Half molecule, half atom: a lower bound for (K⁺, K⁺, μ⁻)

With rounded mass ratios and Coulomb forces alone, (K⁺, K⁺, μ⁻) has masses 14/3, 14/3 and 1 and charges 1, 1 and −1. In the 3D continuum (ħ = 1),
H = 3p₁²/28 + 3p₂²/28 + p₃²/2 + 1/r₁₂ − 1/r₁₃ − 1/r₂₃.
E is the bottom of the spectrum at zero total momentum, with no exchange symmetry imposed.

Final and intermediate bounds are rounded outwards (lower ones down, upper ones up), with their coefficients and those of P rounded in the safe direction. Gaps come from the printed bounds.

1. The split. H is the sum of a molecule with 1 and 2 fixed and an atom with 3 fixed, so E is at least the sum of their lowest energies:
H′ = p₃²/2 + 0.82(1.05/r₁₂ − 1/r₁₃ − 1/r₂₃),
H″ = 3p₁²/28 + 3p₂²/28 + 0.139/r₁₂ − 0.18/r₁₃ − 0.18/r₂₃.
By scaling, H′ is at least 0.82² times the least value of ε + 1.05/R, where ε is the lowest level of h = −∇²/2 − 1/r₁ − 1/r₂ with centres R apart.

2. The molecule at a few distances. Put ξ = (r₁ + r₂)/R, η = (r₂ − r₁)/R, x = η² and ψ = (ξ + c)^σ·e^(−pξ)P(x), with σ = 2R/(2p) − 1. Then hψ/ψ + 2p²/R² = (GP/P − f)/(2r₁r₂), where y = 1/(ξ + c),
f = σ[2pc + σ + 1 − 2(p(c² − 1) + cσ)y + (σ − 1)(c² − 1)y²] and GP = (1 − x)(p²P − 2P′ − 4xP″) + 4xP′.
By Barta's inequality, P > 0 and GP ≥ P·max f prove that h is at least −2p²/R². P comes from the power series, and a polynomial is nonnegative on [0, 1] if its coefficients' running sums are.
R = 1, p = 0.856: σ = 2/1.712 − 1 ≈ 0.16822, and c = 0.92 gives f ≤ 0.4615 − 0.0078y + 0.0215y² ≤ 0.4633 for 0 < y ≤ 1/1.92. P = 1 + 0.134x has GP − 0.4633P = 0.001436 + 0.107368424x − 0.098186624x² ≥ 0. So R²ε ≥ −1.465472.
R = 1.7, p = 1.31: σ = 3.4/2.62 − 1 ≈ 0.29771, and c = 0.9 gives f ≤ 1.089 − 0.011y + 0.040y² ≤ 1.095 for 0 < y ≤ 1/1.9. P = 1 + 0.3105x + 0.0283x² has GP − 1.095P = 0.0001 + 0.00015155x + 0.05072808x² − 0.04856563x³ ≥ 0. So R²ε ≥ −3.4322.
R = 3.1, p = 2.09: σ = 6.2/4.18 − 1 ≈ 0.48325, and c = 0.9 gives f ≤ 2.535 − 0.036y + 0.048y² ≤ 2.535 for 0 < y ≤ 1/1.9. P = 1 + 0.91x + 0.23x² has GP − 2.535P = 0.0131 + 0.000021x + 1.046642x² − 1.004663x³ ≥ 0. So R²ε ≥ −8.7362.
R = 5.4, p = 3.23: σ = 10.8/6.46 − 1 ≈ 0.67183, and c = 0.9 gives f ≤ 5.030 + 0.013y + 0.042y² ≤ 5.049 for 0 < y ≤ 1/1.9. P = 1 + 2.69x + 1.68x² + 0.48x³ has GP − 5.049P = 0.0039 + 0.029791x + 0.180451x² + 5.217x³ − 5.007792x⁴ ≥ 0. So R²ε ≥ −20.8658.
R = 9.3, p = 5.15: σ = 18.6/10.3 − 1 ≈ 0.80583, and c = 0.926 gives f ≤ 9.141 − 0.019y + 0.023y² ≤ 9.141 for 0 < y ≤ 1/1.926. P = 1 + 8.69x + 14.7x² + 10.6x³ + 4.3x⁴ + 1.14x⁵ has GP − 9.141P = 0.0015 + 0.262735x + 1.027525x² − 1.23685x³ + 0.60195x⁴ + 31.16816x⁵ − 30.23565x⁶ ≥ 0. So R²ε ≥ −53.045.

3. Between them. R²ε is concave, since in units of R the operator R²h is linear in R. So it lies above its chords, and for U = ε + 1.05/R:
R ≤ 0.75: the united atom gives R²ε ≥ −2R², and U ≥ −0.6.
0.75 to 1: R²ε ≥ −0.104 − 1.362R, so U ≥ −0.104/R² − 0.312/R ≥ −0.601, with the minimum at R = 0.75.
1 to 1.7: R²ε ≥ 1.344 − 2.810R, so U ≥ 1.344/R² − 1.76/R ≥ −0.577, with the minimum at R ≈ 1.53.
1.7 to 3.1: R²ε ≥ 3.009 − 3.789R, so U ≥ 3.009/R² − 2.739/R ≥ −0.624, with the minimum at R ≈ 2.20.
3.1 to 5.4: R²ε ≥ 7.613 − 5.274R, so U ≥ 7.613/R² − 4.224/R ≥ −0.586, with the minimum at R ≈ 3.60.
5.4 to 9.3: R²ε ≥ 23.695 − 8.252R, so U ≥ 23.695/R² − 7.202/R ≥ −0.548, with the minimum at R ≈ 6.58.
R ≥ 9.3: ε rises with R (Lieb and Simon), so U ≥ −53.045/9.3² ≥ −0.614.
So H′ ≥ −0.82²·0.624 ≥ −0.4196.

4. The atom. Without 0.139/r₁₂ the ground state is exp(−0.84r₁₃ − 0.84r₂₃), at −0.0756 − 0.0756 = −0.1512, and the next level is 0.0567 higher. The bare ground state has ⟨r₁₂⟩ = 35/(16·0.84) = 125/48, so by Cauchy–Schwarz 0.139/r₁₂ is at least 0.139/(125/48) times its projector. That lifts this one state and leaves the next level where it is.
H″ ≥ −0.1512 + min(0.139/(125/48), 0.0567) ≥ −0.0979. Together, E ≥ −0.4196 − 0.0979 = −0.5175.

5. Bazley's bound on the whole of H. With p₃² dropped, the bare state exp(−14r₁₃/3 − 14r₂₃/3) has ⟨r₁₂⟩ = 15/32, and the same projection gives E ≥ −14/3 + min(1/(15/32), 7/4) = −35/12 ≥ −2.9167.

6. A trial state. Any state's mean energy bounds E from above. Put r₁₂ = x + y, r₁₃ = x + z, r₂₃ = y + z, with volume r₁₂r₁₃r₂₃ dx dy dz. For the weight exp(−αx − βy − γz), let Π = αβγ. In units of 1/Π³, the overlap (the integral of 1) is 2(α + β + γ)(αβ + αγ + βγ) − 4Π, and the integral of 1/r₁₂ is 2α²β² + (α + β + γ)Π. By parts, ψ = e^(−F) has ⟨p²⟩ = ⟨∇²F⟩/2. Between two exponentials with exponents a, b and a′, b′ at a particle, its p² gives (a + b)(a′ + b′) − (ab′ + a′b)(1 − cos θ), with θ the angle there, and the integral of 1 − cos θ₁ is 4α²(β + γ). Take ψ = φ + χ, with φ = exp(−r₁₂ − 10r₁₃ − 2r₂₃) and χ = exp(−r₁₂ − 2r₁₃ − 10r₂₃).
φ² has (α, β, γ) = (22, 6, 24), Π = 3168 and overlap 2·52·804 − 4·3168 = 70944. 1/r₁₂ gives 2·132² + 164736 = 199584, 1/r₁₃ gives 2·528² + 164736 = 722304 and 1/r₂₃ gives 2·144² + 164736 = 206208.
Then p₁² gives 199584 + 10·722304 = 7422624, p₂² gives 199584 + 2·206208 = 612000 and p₃² gives 10·722304 + 2·206208 = 7635456. The kinetic energy is (3/28)·7422624 + (3/28)·612000 + (1/2)·7635456 = 32750064/7 and the net attraction is −199584 + 722304 + 206208 = 728928.
φχ has (α, β, γ) = (14, 14, 24), Π = 4704 and overlap 2·52·868 − 4·4704 = 71456. 1/r₁₂ gives 2·196² + 244608 = 321440, 1/r₁₃ gives 2·336² + 244608 = 470400 and 1/r₂₃ gives 2·336² + 244608 = 470400. The three 1 − cos θ give 29792, 29792 and 64512.
Then p₁² gives 33·71456 − 12·29792 = 2000544, p₂² gives 33·71456 − 12·29792 = 2000544 and p₃² gives 144·71456 − 104·64512 = 3580416. The kinetic energy is (3/28)·2000544 + (3/28)·2000544 + (1/2)·3580416 = 2218896 and the net attraction is −321440 + 470400 + 470400 = 619360.
χ² mirrors φ², so φχ counts with the relative weight (33/49)³ ≈ 0.3054595. The sums are about 92770.9 for the norm, 5356360 for the kinetic energy and 918117 for the attraction.
Multiplying the exponents by λ gives ⟨H⟩ ≤ 57.738λ² − 9.8966λ. At λ ≈ 0.08570, E ≤ −9.8966²/(4·57.738) ≤ −0.4240.

Result: −0.5175 ≤ E ≤ −0.4240. Relative to the trial state's total binding, 0.4240, the gaps are 22.1% (molecule plus atom) and 588% (Bazley). A large basis gives −0.4446 (uncertified), 0.0729 above the lower bound and 0.0206 below the upper.